Two strictly correlated electrons in a dome-shaped cloud with a super-Gaussian core

In continuous three-dimensional space, two electrons have a density ρ that is the sum of a part ∝ exp(−r³), holding 1, and a part ∝ (1 − r²/100)³ for r < 10, holding 1. Pairs at distance d repel with w = 1/d. V is the least mean repulsion of any plan, a joint distribution of the two positions with density ρ.

Bounds on the repulsion are rounded outwards (lower ones down, upper ones up). Gaps come from the printed numbers.

The distance is at most r₁ + r₂, with equality on opposite sides of the centre. Its mean is therefore at most ∫rρ ≈ 1·0.8930 + 1·(315/64) ≈ 5.815, and as w is falling and convex, V ≥ w(∫rρ) ≥ 0.171. Placing the second electron at −r₁ gives V ≤ ∫ρ/(4r) ≤ 0.401. Convexity also makes it best to match small radii with large ones, since swapping partners brings two distances closer together whenever one pair has both larger radii. With N(r) the mean number within r, the optimal plan has N(r₁) = t and N(r₂) = 2 − t, for t uniform in (0, 1). The two radii meet at r = 1.55.

To bound its energy, cut t into K equal slices. Since w is convex, a pair's mean repulsion in a slice is at least w at its mean distance (Jensen), and at most the chord of w there, drawn across all distances that the positions' ranges allow (w at the least, if they are unbounded). For K = 5, with the chords from unrounded radii:
t | inner radius | outer radius | mean distance | repulsion ≥ | ≤
0 to 0.2 | 0 to 0.605 | 6.50 to ∞ | 0.447 + 7.36 | 0.1280 | 0.1539
0.2 to 0.4 | 0.605 to 0.797 | 5.42 to 6.50 | 0.705 + 5.94 | 0.1504 | 0.1519
0.4 to 0.6 | 0.797 to 0.966 | 4.45 to 5.42 | 0.8813 + 4.938 | 0.1718 | 0.1736
0.6 to 0.8 | 0.966 to 1.16 | 3.35 to 4.45 | 1.059 + 3.922 | 0.2007 | 0.2043
0.8 to 1 | 1.16 to 1.55 | 1.55 to 3.35 | 1.3130 + 2.5084 | 0.2616 | 0.2852

Averaging over the slices, with the last upper bound standing for V in gap/V:
K | V ≥ | V ≤ | gap/V | time
1 | 0.171 | 0.644 | 258% | <0.01 s
2 | 0.179 | 0.237 | 32% | <0.01 s
5 | 0.18250 | 0.19378 | 6.1% | 0.01 s
20 | 0.18357 | 0.18460 | 0.56% | 0.03 s
100 | 0.183641 | 0.183720 | 0.043% | 0.2 s
500 | 0.1836441 | 0.1836516 | 0.0041% | 0.8 s

The dual certificate is the Kantorovich potential u, with u′(r) = w′(r + f), where f is the partner's radius, and u(∞) = 0. Then u(r₁) + u(r₂) − w(d) is greatest on the plan, where it equals 0.436, so V = ∫ρu − 0.436. Uncertified values:
r | N(r) | f | w(r + f) | u(r) | u(f)
0.22 | 0.011 | 8.58 | 0.114 | 0.433 | 0.116
0.37 | 0.050 | 7.78 | 0.123 | 0.431 | 0.127
0.54 | 0.147 | 6.86 | 0.135 | 0.428 | 0.143
0.71 | 0.303 | 5.91 | 0.151 | 0.425 | 0.162
0.84 | 0.451 | 5.17 | 0.166 | 0.422 | 0.180
0.97 | 0.604 | 4.43 | 0.185 | 0.418 | 0.203
1.1 | 0.744 | 3.69 | 0.209 | 0.413 | 0.232
1.3 | 0.903 | 2.555 | 0.259 | 0.402 | 0.293
2 | 1.048 | 1.40 | 0.294 | 0.336 | 0.394
3.9 | 1.294 | 1.06 | 0.202 | 0.223 | 0.414
5.4 | 1.595 | 0.800 | 0.161 | 0.174 | 0.423
6.8 | 1.845 | 0.551 | 0.136 | 0.144 | 0.428